6 to 23 fermions held together by a power-law potential in two dimensions

N identical fermions move in the two-dimensional continuum at zero total momentum, with H = Σpᵢ²/2m + Σv(rᵢⱼ) over all pairs and v(r) = r⁶. Units are ħ = m = 1. They have three spin states. Bound the bottom E of the spectrum when these hold 3 + 2 + 1, 4 + 4 + 3, 14 + 3 + 1 or 8 + 8 + 7 particles.

Bounds are rounded outwards (lower ones down, upper ones up), with each boson energy in the summary rounded up. Gaps come from the printed numbers.

Pairs. At zero total momentum H is the sum over pairs of ap² + v with a = 2/N (Hall–Post), so an even pair is above that operator's lowest even level, and an odd pair above its lowest odd one. Even pairs outnumber odd ones by at most Σ(column − row) over the Young diagram whose columns are the spin populations.
Stars. H is also half the sum, over each choice of a central particle, of the others moving independently around it in ap² + v with a = 1/(N − 1) (Lévy-Leblond). They must fill its levels by Pauli's rule. Let Fₙ be the sum of the lowest n states; labels such as 1p count the levels within a partial wave. A spin state with n particles then contributes [(N − n)Fₙ + nFₙ₋₁]/2.
Upper bounds come from determinants of oscillator orbitals, the lowest being exp(−r²/2s), filled in the order x, y, xx, xy, …. With Q quanta, their internal kinetic energy is (Q + (N − 1))/2s, and their potential energy is a sum of Talmi integrals Iₖ, the means of v in the densities r²ᵏ exp(−r²/2s). As v is convex in r², any tangent α + λr² lies below it, and that solvable problem bounds E from the same side (envelope theory).

N = 3 + 2 + 1. At a = 1/3 the even and odd levels are at least 1.144 and 2.763. The diagram gives 0, so on average at least 7.5 of the 15 pairs are odd, and E ≥ 7.5 × 1.144 + 7.5 × 2.763 ≥ 29.30. At a = 1/5 the lowest states are at or above 0.780 (1s) and 1.883 (1p ×2), so E ≥ 1.5 F₃ + 3.5 F₂ + 3.5 F₁ = 1.5 × 4.546 + 3.5 × 2.663 + 3.5 × 0.780 ≥ 18.86. The determinant has Q = 3 and ⟨H⟩ = 4/s + 7I₀ + 7I₁ + I₂. At s = 0.158, I₀, I₁, … ≈ 0.1893, 0.7573, 1.893, so ⟨H⟩ ≈ 25.32 + 8.52 and E ≤ 33.84. The tangent at r = 0.854 has α ≈ −0.77585 and λ ≈ 1.5957, so E ≥ 15α + 8√(12λ) ≥ 23.36.

N = 4 + 4 + 3. At a = 2/11 the even and odd levels are at least 0.726 and 1.753. The diagram gives −5, so at least 30 of the 55 pairs are odd, and E ≥ 25 × 0.726 + 30 × 1.753 ≥ 70.74. At a = 1/10 the lowest states are at or above 0.464 (1s), 1.120 (1p ×2) and 1.924 (1d ×2), so E ≥ 7 F₄ + 8 F₃ + 1.5 F₂ = 7 × 4.628 + 8 × 2.704 + 1.5 × 1.584 ≥ 56.40. The determinant has Q = 10 and ⟨H⟩ = 10/s + (1257/64)I₀ + (403/16)I₁ + (75/32)I₂ + (99/16)I₃ + (105/64)I₄. At s = 0.121, I₀, I₁, … ≈ 0.085035, 0.34014, 0.85035, 1.7007, 2.9762, so ⟨H⟩ ≈ 82.645 + 27.636 and E ≤ 110.29. The tangent at r = 0.837 has α ≈ −0.68767 and λ ≈ 1.4724, so E ≥ 55α + 20√(22λ) ≥ 76.00.

N = 14 + 3 + 1. At a = 1/9 the even and odd levels are at least 0.502 and 1.212. The diagram gives −89, so at least 121 of the 153 pairs are odd, and E ≥ 32 × 0.502 + 121 × 1.212 ≥ 162.7. At a = 1/17 the lowest states are at or above 0.311 (1s), 0.752 (1p ×2), 1.292 (1d ×2), 1.426 (2s), 1.917 (1f ×2), 2.155 (2p ×2), 2.616 (1g ×2) and 2.940 (2d ×2), so E ≥ 2 F₁₄ + 7 F₁₃ + 7.5 F₃ + 1.5 F₂ + 8.5 F₁ = 2 × 25.081 + 7 × 22.141 + 7.5 × 1.815 + 1.5 × 1.063 + 8.5 × 0.311 ≥ 222.9. The determinant has Q = 38 and ⟨H⟩ ≈ 27.5/s + (1.769×10⁵) s³. At s = 0.0848, ⟨H⟩ ≈ 324.3 + 107.9 and E ≤ 432.2. The tangent at r = 0.889 has α ≈ −0.9873 and λ ≈ 1.874, so E ≥ 153α + 55√(36λ) ≥ 300.6.

N = 8 + 8 + 7. At a = 2/23 the even and odd levels are at least 0.417 and 1.008. The diagram gives −55, so at least 154 of the 253 pairs are odd, and E ≥ 99 × 0.417 + 154 × 1.008 ≥ 196.5. At a = 1/22 the lowest states are at or above 0.256 (1s), 0.620 (1p ×2), 1.065 (1d ×2), 1.176 (2s) and 1.580 (1f ×2), so E ≥ 15 F₈ + 16 F₇ + 3.5 F₆ = 15 × 7.962 + 16 × 6.382 + 3.5 × 4.802 ≥ 238.3. The determinant has Q = 39 and ⟨H⟩ ≈ 30.5/s + (1.8343×10⁵) s³. At s = 0.0863, ⟨H⟩ ≈ 353.42 + 117.90 and E ≤ 471.4. The tangent at r = 0.829 has α ≈ −0.6492 and λ ≈ 1.417, so E ≥ 253α + 61√(46λ) ≥ 328.2.

Summary. The first bound puts every pair in the even level. The gap is between the best lower bound and the upper one, relative to the trial state's kinetic energy.
N | no Pauli rule | parity | stars | envelope | upper bound | gap
3 + 2 + 1 | 17.16 | 29.30 | 18.86 | 23.36 | 33.84 | 18% (parity)
4 + 4 + 3 | 39.93 | 70.74 | 56.40 | 76.00 | 110.29 | 41% (envelope)
14 + 3 + 1 | 76.8 | 162.7 | 222.9 | 300.6 | 432.2 | 41% (envelope)
8 + 8 + 7 | 105.5 | 196.5 | 238.3 | 328.2 | 471.4 | 41% (envelope)
Subtracting the energy of a Gaussian state of as many bosons proves that antisymmetry costs at least 29.30 − 18.08 = 11.22 for N = 6, 76.00 − 42.06 = 33.94 for N = 11, 300.6 − 80.9 = 219.7 for N = 18 and 328.2 − 111.3 = 216.9 for N = 23.